A wire network of seven cells at flux 3/8 per square

· · · 1 ·
· · 2 2 ·
3 4 5 5 6
· 4 7 · ·

Equal digits mark the unit squares of one cell, and thin wires follow the cells' outlines. With f = 3/8 flux quanta per square, bound the lowest eigenvalue λ of (−i d/ds − a)², where a is the vector potential along a wire and junctions are Kirchhoff. In a superconductor, λ sets the Little–Parks shift of Tc.

Bounds are rounded outwards (lower ones down, upper ones up). Percentages come from the printed bounds.

From the picture's lower left corner, the junctions are at A(3, 3), B(4, 3), C(1, 2), D(2, 2), E(4, 2), F(1, 1), G(2, 1), H(3, 1), I(4, 1), J(2, 0). A ring of length P whose flux is δ from an integer costs at least (2πδ/P)². Share out each wire's kinetic energy among rings:

cells enclosed | wires | P | flux | level | share | share×level ≥
1 | AB AB′ | 4 | 3/8 | 9π²/256 | 3/10 | 0.1040
2 | AB AD BE DE | 6 | 3/4 | π²/144 | 2/5 | 0.0274
3 | CF CF′ | 4 | 3/8 | 9π²/256 | 1/5 | 0.0693
4 | CD CF DG FJ GJ | 6 | 3/4 | π²/144 | 1/5 | 0.0137
6 | EI EI′ | 4 | 3/8 | 9π²/256 | 1/5 | 0.0693
7 | GH GJ HJ | 4 | 3/8 | 9π²/256 | 1/10 | 0.0346
1, 2 | AB′ AD BE DE | 8 | 9/8 | π²/1024 | 1/10 | 0.0009
2, 5 | AB AD BE DG EI GH HI | 8 | 3/2 | π²/64 | 3/10 | 0.0462
4, 5 | CD CF DE EI FJ GH GJ HI | 10 | 3/2 | π²/100 | 3/10 | 0.0296
3, 4, 7 | CD CF′ DG FJ GH HJ | 10 | 3/2 | π²/100 | 3/10 | 0.0296
5, 6, 7 | DE DG EI′ GJ HI HJ | 10 | 3/2 | π²/100 | 1/5 | 0.0197
1, 2, 4, 5, 6, 7 | AB′ AD BE CD CF EI′ FJ HI HJ | 16 | 27/8 | 9π²/4096 | 1/5 | 0.0043

No wire's shares may exceed 1 in all, and each wire collects share×level from every ring through it. The phase θ is for later.

wire | cells beside it | ℓ | θ = 2πf∫x dy | share used | cost per probability
AB | 1, 2 | 1 | 0 | 1 | 0.1040 + 0.0274 + 0.0462 = 0.1776
AB′ | 1 | 3 | −3π/4 | 3/5 | 0.1040 + 0.0009 + 0.0043 = 0.1092
AD | 2 | 2 | −3π/2 | 1 | 0.0274 + 0.0009 + 0.0462 + 0.0043 = 0.0788
BE | 2 | 1 | −3π | 1 | 0.0274 + 0.0009 + 0.0462 + 0.0043 = 0.0788
CD | 4 | 1 | 0 | 1 | 0.0137 + 0.0296 + 0.0296 + 0.0043 = 0.0772
CF | 3, 4 | 1 | −3π/4 | 9/10 | 0.0693 + 0.0137 + 0.0296 + 0.0043 = 0.1169
CF′ | 3 | 3 | 0 | 1/2 | 0.0693 + 0.0296 = 0.0989
DE | 2, 5 | 2 | 0 | 1 | 0.0274 + 0.0009 + 0.0296 + 0.0197 = 0.0776
DG | 4, 5 | 1 | −3π/2 | 1 | 0.0137 + 0.0462 + 0.0296 + 0.0197 = 0.1092
EI | 5, 6 | 1 | −3π | 4/5 | 0.0693 + 0.0462 + 0.0296 = 0.1451
EI′ | 6 | 3 | −15π/4 | 3/5 | 0.0693 + 0.0197 + 0.0043 = 0.0933
FJ | 4 | 2 | −3π/4 | 1 | 0.0137 + 0.0296 + 0.0296 + 0.0043 = 0.0772
GH | 5, 7 | 1 | 0 | 1 | 0.0346 + 0.0462 + 0.0296 + 0.0296 = 0.1400
GJ | 4, 7 | 1 | −3π/2 | 4/5 | 0.0137 + 0.0346 + 0.0296 + 0.0197 = 0.0976
HI | 5 | 1 | 0 | 1 | 0.0462 + 0.0296 + 0.0197 + 0.0043 = 0.0998
HJ | 7 | 2 | −9π/4 | 4/5 | 0.0346 + 0.0296 + 0.0197 + 0.0043 = 0.0882

The cheapest wire bounds the whole, so λ ≥ 0.0772, set by CD and FJ. From above, London's trial state has constant modulus. If its phase winds (0, 1, 0, 1, 1, 0, 0) times around the cells, its loop currents 2πj obey Kirchhoff's equations, with lengths as resistances and winding − flux as the source:

4j₁ − j₂ = −3/8
−j₁ + 6j₂ − 2j₅ = 1 − 3/4
4j₃ − j₄ = −3/8
−j₃ + 6j₄ − j₅ − j₇ = 1 − 3/4
−2j₂ − j₄ + 6j₅ − j₆ − j₇ = 1 − 3/4
−j₅ + 4j₆ = −3/8
−j₄ − j₅ + 4j₇ = −3/8

Thus j ≈ (−0.0844, 0.0373, −0.0893, 0.0180, 0.0290, −0.0865, −0.0820), and Σj×(right side) ≈ 0.1494. Times 4π², over the total length 26, this gives λ ≤ 0.2269. The windings (0, 1, 1, 1, 1, 0, 0) give the next-lowest value, 0.3537.

Solving on each wire gives an exact count. The levels below k² number Σ⌊kℓ/π⌋ plus the negative pivots of the Hermitian matrix with diagonal Σ cot kℓ and off-diagonals −Σexp(iθ)/sin kℓ.

Here every kℓ is below π, so only the pivots count.

k | pivots, A to J | count
0.4589 | 2.99, 3.28, 4.24, 3.69, 2.82, 2.04, 4.15, 3.59, 1.58, 0.0038 | 0
0.459 | 2.98, 3.28, 4.24, 3.69, 2.82, 2.03, 4.15, 3.58, 1.58, −0.00070 | 1

The count gives 0.210589 ≤ λ ≤ 0.210681. The rings reach 37% of that upper bound, and London's exceeds it by 7.7%.

The three methods at this and other fields:

flux f | rings' bound, best shares | λ | London's bound | windings
1/20 | 0.0136 | 0.0237 to 0.0238 | 0.0240 | (0, 0, 0, 0, 0, 0, 0)
1/10 | 0.0463 | 0.0923 to 0.0924 | 0.0957 | (0, 0, 0, 0, 0, 0, 0)
1/5 | 0.0774 | 0.169 to 0.170 | 0.201 | (0, 0, 0, 0, 1, 0, 0)
3/10 | 0.0989 | 0.217 to 0.218 | 0.242 | (0, 1, 0, 1, 1, 0, 0)
3/8 | 0.0818 | 0.210589 to 0.210681 | 0.227 | (0, 1, 0, 1, 1, 0, 0)
2/5 | 0.0545 | 0.220 to 0.221 | 0.246 | (0, 1, 0, 1, 1, 0, 0)
1/2 | 0.111 | 0.262 to 0.263 | 0.385 | (0, 1, 0, 1, 1, 0, 1)